The three lowest ¹S levels of He, with all forces screened at κ = 0.06

Two electrons move in continuous space around a fixed nucleus of charge 2. In atomic units,
H = p₁²/2 + p₂²/2 − 2exp(−0.06r₁)/r₁ − 2exp(−0.06r₂)/r₂ + exp(−0.06r₁₂)/r₁₂.
The ¹S sector has L = 0, even parity and symmetry in the positions of 1 and 2. Its continuum starts at E∞, the screened 1s energy of He⁺. Enclose its lowest levels E₁ ≤ E₂ ≤ E₃, relative to the binding energies Bₖ = E∞ − Eₖ, taking the bound on E₄ from a homotopy.

Bounds and the final ranges are rounded outwards (lower ends down, upper ends up), but Ritz values along the path to the nearest. Gaps, shortfalls and margins come from the printed numbers, unless stated otherwise.

The start. Dropping exp(−0.06r₁₂)/r₁₂ leaves H(0), two electrons in −2exp(−0.06r)/r. Counting nodes in interval arithmetic gives −1.882648109 ≤ E∞ ≤ −1.882648108. Every other orbital lies above −0.40, and twice that exceeds E∞, so below E∞ one electron stays in 1s. Screening raises a level by between 0 and 0.12:
orbital | Coulomb | screened ≥ | Coulomb + 0.12
1s | −2.0000000 | −1.8826482 | −1.8800000
2s | −0.5000000 | −0.3901276 | −0.3800000
3s | −0.2222222 | −0.1235447 | −0.1022222
4s | −0.1250000 | −0.0399686 | −0.0050000
5s | −0.0800000 | −0.0099314 | 0.0400000
6s | −0.0555556 | −0.0007778 | 0.0644444
Adding E∞, the lowest ¹S levels of H(0) are at least −3.76530 (1s²), −2.27278 (1s2s), −2.00620 (1s3s), −1.92262 (1s4s), −1.89258 (1s5s) and −1.88343 (1s6s).

The homotopy. H(t) = H(0) + t exp(−0.06r₁₂)/r₁₂ increases with t, so a lower bound on a level holds for all later t. Each step picks a t at which level j is still under the known bound ρ on level j + 1, and bounds level j by Temple's inequality, Eⱼ ≥ ⟨H⟩ − σ²/(ρ − ⟨H⟩), for a function of 89 terms with variance σ². It starts from H(0)'s level 6, and rounds each bound down:
t | known | ⟨H(t)⟩ | σ² | new
0.46 | E₆ ≥ −1.88343 | −1.884452 | 2.901e-6 | E₅ ≥ −1.8873
0.74 | E₅ ≥ −1.8873 | −1.889591 | 6.56e-6 | E₄ ≥ −1.89246
So the index falls from 6 to 4, and that level's Ritz value at t = 1 is −1.88469.

The lowest Ritz values along the path, in the homotopy's space of 89 terms, with – for those above E∞:
t | E₁ | E₂ | E₃ | E₄ | E₅
0 | −3.76529 | −2.27264 | −2.00589 | −1.92233 | −1.89245
0.25 | −3.47731 | −2.17840 | −1.97072 | −1.90809 | −1.88740
0.5 | −3.20860 | −2.09803 | −1.94177 | −1.89716 | −1.88422
0.75 | −2.95880 | −2.03109 | −1.91882 | −1.88940 | −1.88279
1 | −2.72764 | −1.97689 | −1.90168 | −1.88469 | –

Temple and Lehmann. Take the bound on E₄ as ρ = −1.89246. No level lies between E₃ and ρ, so (H − E₃)(H + 1.89246) ≥ 0. Any ψ with ⟨H⟩ < −1.89246 and variance σ² then gives E₃ ≥ ⟨H⟩ − σ²/(−1.89246 − ⟨H⟩). Temple's bound uses the third Rayleigh–Ritz function, and Lehmann's the function that maximizes the right-hand side, among
ψ = P(Ω) exp(−2r₁ − 0.33r₂) + P(Ω − 2) exp(−3r₁ − 3r₂) + (1 ↔ 2),
where each P(n) is any polynomial of degree n in r₁, r₂, r₁₂ (absent for n < 0). The table gives the Ritz upper bound, that function's variance, the two lower bounds, and the gap from Lehmann to Ritz.
Ω | terms | Ritz | σ² | Temple | Lehmann | gap/B₃ | seconds
1 | 4 | 0.032 | 2.89 | – | – | – | 0.04
2 | 11 | −1.901 | 0.00712 | −2.74 | −1.965 | 3.4 | 0.1
3 | 23 | −1.9013 | 0.00231 | −2.17 | −1.936 | 1.8 | 0.3
4 | 42 | −1.9016 | 5.31e-4 | −1.960 | −1.917 | 0.81 | 0.5
5 | 69 | −1.9016 | 8.08e-5 | −1.9105 | −1.9044 | 0.15 | 1
6 | 106 | −1.90168 | 1.27e-5 | −1.9031 | −1.90208 | 0.021 | 3
7 | 154 | −1.901680 | 1.55e-6 | −1.90185 | −1.901736 | 0.0029 | 5
Up to Ω = 1 the Ritz value exceeds −1.89246, so no lower bound is given. Interval arithmetic certifies −1.901736 ≤ E₃ ≤ −1.901680, and the upper bound gives the scale B₃ ≈ 0.01903.

A certificate of 10 terms:
ψ = (1 − 0.9r₂ + 0.094r₂² + 0.0023r₂³r₁₂ − 0.0023r₂²r₁₂² + 0.00078r₂r₁₂³) exp(−2r₁ − 0.33r₂) + (0.7 + 0.66r₁₂ + 2.9r₂r₁₂ − 0.46r₁₂²) exp(−3r₁ − 3r₂) + (1 ↔ 2)
has ⟨H⟩ ≈ −1.9008 and σ² ≈ 2.38e-4. Subtracting 2.38e-4/0.00834 gives E₃ ≥ −1.930, which is 1.5 B₃ short of the upper bound. Refitting without each term in turn, with unrounded coefficients, multiplies the shortfall by 1.4, 1.3, 1.2, 1.5, 1.3, 1.1, 1.2, 1.1, 1.2, 1.1.

What mattered for E₃. With the space at Ω = 6 restricted in one way at a time, the unrounded bounds lie this far from the unrounded Ritz value at Ω = 7, in units of B₃:
restriction | terms | Ritz above | Lehmann below
full space | 106 | 1.3e-5 | 0.021
without exp(−3r₁ − 3r₂) | 84 | 0.0038 | 1.4
no r₁₂ in P | 37 | 0.019 | 1.8
even powers of r₁₂ in P | 64 | 0.0024 | 1.7
P linear in r₁₂ | 64 | 2.5e-4 | 0.56
P quadratic in r₁₂ | 83 | 1.9e-5 | 0.052

Level 2. The lower bound on E₃, rounded down, now serves as ρ = −1.9018, with
ψ = P(Ω) exp(−2r₁ − 0.85r₂) + P(Ω − 2) exp(−3r₁ − 3r₂) + (1 ↔ 2).
Ω | terms | Ritz | σ² | Temple | Lehmann | gap/B₂ | seconds
1 | 4 | −1.911 | 0.201 | −24 | −2.87 | 10 | 0.05
2 | 11 | −1.971 | 0.0188 | −2.25 | −2.08 | 1.2 | 0.2
3 | 23 | −1.976 | 0.00572 | −2.054 | −1.991 | 0.16 | 0.3
4 | 42 | −1.97686 | 4.42e-4 | −1.9828 | −1.9784 | 0.016 | 0.6
5 | 69 | −1.97692 | 8.18e-5 | −1.9781 | −1.97712 | 0.0021 | 1
6 | 106 | −1.9769324 | 7.04e-6 | −1.977027 | −1.976965 | 3.5e-4 | 3
7 | 154 | −1.9769327 | 1.74e-6 | −1.976956 | −1.9769425 | 1.0e-4 | 6
At Ω = 2, by the unrounded values, Lehmann gives up about 5.9e-4 in ⟨H⟩ to cut σ² from 0.0188 to 0.00706. So −1.9769425 ≤ E₂ ≤ −1.9769327, and the upper bound gives the scale B₂ ≈ 0.09428.

A certificate of 9 terms:
ψ = (r₂ − 0.69r₂² − 0.053r₂r₁₂ − 0.012r₂⁴) exp(−2r₁ − 0.85r₂) + (1.8 + 2.5r₂ + 0.42r₁₂ + 4.5r₂r₁₂ − 0.78r₁₂²) exp(−3r₁ − 3r₂) + (1 ↔ 2)
has ⟨H⟩ ≈ −1.9751 and σ² ≈ 0.00230. Subtracting 0.00230/0.0733 gives E₂ ≥ −2.007, which is 0.32 B₂ short of the upper bound. Refitted without each term in turn, the shortfall grows by factors of 3.1, 2.6, 1.3, 1.4, 3.9, 2.4, 1.3, 2.8, 1.6.

Where the slack in E₂ is. By quadrature, each range of the larger distance holds these shares of the Ritz function's probability and variance:
max(r₁, r₂) | probability at Ω = 6 | σ² at Ω = 2 | σ² at Ω = 6
below 0.2 | < 0.1% | 15.8% | 35.1%
0.2 to 1 | 2.4% | 49.7% | 40.0%
1 to 5 | 46.4% | 27.2% | 16.2%
5 to 10 | 48.1% | 7.1% | 6.3%
above 10 | 3.1% | 0.2% | 2.4%

Level 1. The lower bound on E₂, rounded down, now serves as ρ = −1.977, with
ψ = P(Ω) exp(−2r₁ − 2r₂) + P(Ω − 2) exp(−4.4r₁ − 4.4r₂) + (1 ↔ 2).
Ω | terms | Ritz | σ² | Temple | Lehmann | gap/B₁ | seconds
0 | 1 | −2.57 | 1.11 | −4.5 | −4.5 | 2.3 | 0.02
1 | 3 | −2.711 | 0.152 | −2.92 | −2.805 | 0.11 | 0.03
2 | 8 | −2.7270 | 0.0178 | −2.751 | −2.7355 | 0.010 | 0.1
3 | 16 | −2.72768 | 0.00258 | −2.7312 | −2.7294 | 0.0020 | 0.2
5 | 47 | −2.727778 | 7.07e-5 | −2.727873 | −2.727826 | 5.7e-5 | 0.8
7 | 104 | −2.72777904 | 2.30e-6 | −2.7277822 | −2.7277807 | 2.0e-6 | 3
At Ω = 2, by the unrounded values, Lehmann gives up about 9.6e-4 in ⟨H⟩ to cut σ² from 0.0178 to 0.00695. So −2.7277807 ≤ E₁ ≤ −2.72777904, and the upper bound gives the scale B₁ ≈ 0.8451.

A certificate of 8 terms:
ψ = (1 + 0.64r₂² − 0.34r₁r₂ + 0.6r₂r₁₂ − 0.1r₁₂²) exp(−2r₁ − 2r₂) + (0.38r₁₂ + 1.9r₂r₁₂ + 3.2r₁r₂r₁₂) exp(−4.4r₁ − 4.4r₂) + (1 ↔ 2)
has ⟨H⟩ ≈ −2.7230 and σ² ≈ 0.0149. Subtracting 0.0149/0.746 gives E₁ ≥ −2.743, which is 0.018 B₁ short of the upper bound. Refitted without each term in turn, the shortfall grows by factors of 62, 7.4, 5.6, 8.1, 1.9, 1.6, 1.8, 2.5.

Uncertified moments of three trial functions for E₁, where a cusp is the mean logarithmic slope of ψ at contact:
function | Ritz, Ω = 2 | Lehmann, Ω = 2 | Ritz, Ω = 7
⟨r₁⟩ = ⟨r₂⟩ | 0.9251 | 0.9115 | 0.9305
⟨r₁₂⟩ | 1.413 | 1.386 | 1.424
⟨1/r₁₂⟩ | 0.9482 | 0.9624 | 0.9450
cusp in r₁ (Kato's value: −2) | −2.023 | −2.010 | −2.000
cusp in r₁₂ (Kato's value: 0.5) | 0.401 | 0.466 | 0.499

What the starting level buys:
start at t = 0 | steps in t | E₄ ≥ | margin over E₃'s upper bound, in B₃
E₄ ≥ −1.92262 | none | −1.92262 | too low
E₅ ≥ −1.89258 | 0.53 | −1.9008 | 0.046
E₆ ≥ −1.88343 | 0.46, 0.74 | −1.89246 | 0.48

What follows. One unit of energy is about 27.211 eV, and the approximate values come from the lower ends. The last 2 columns show how far each lower bound falls short of the best upper one, divided by that level's scale.
k | Bₖ | ≈ Bₖ in eV | H(0) | Lehmann
1 | 0.84513093 to 0.84513260 | 23.0 | 1.2 | 2.0e-6
2 | 0.0942845 to 0.0942944 | 2.57 | 3.1 | 1.0e-4
3 | 0.019031 to 0.019088 | 0.518 | 5.5 | 0.0029
The fourth ¹S level is bound by at most 0.0099.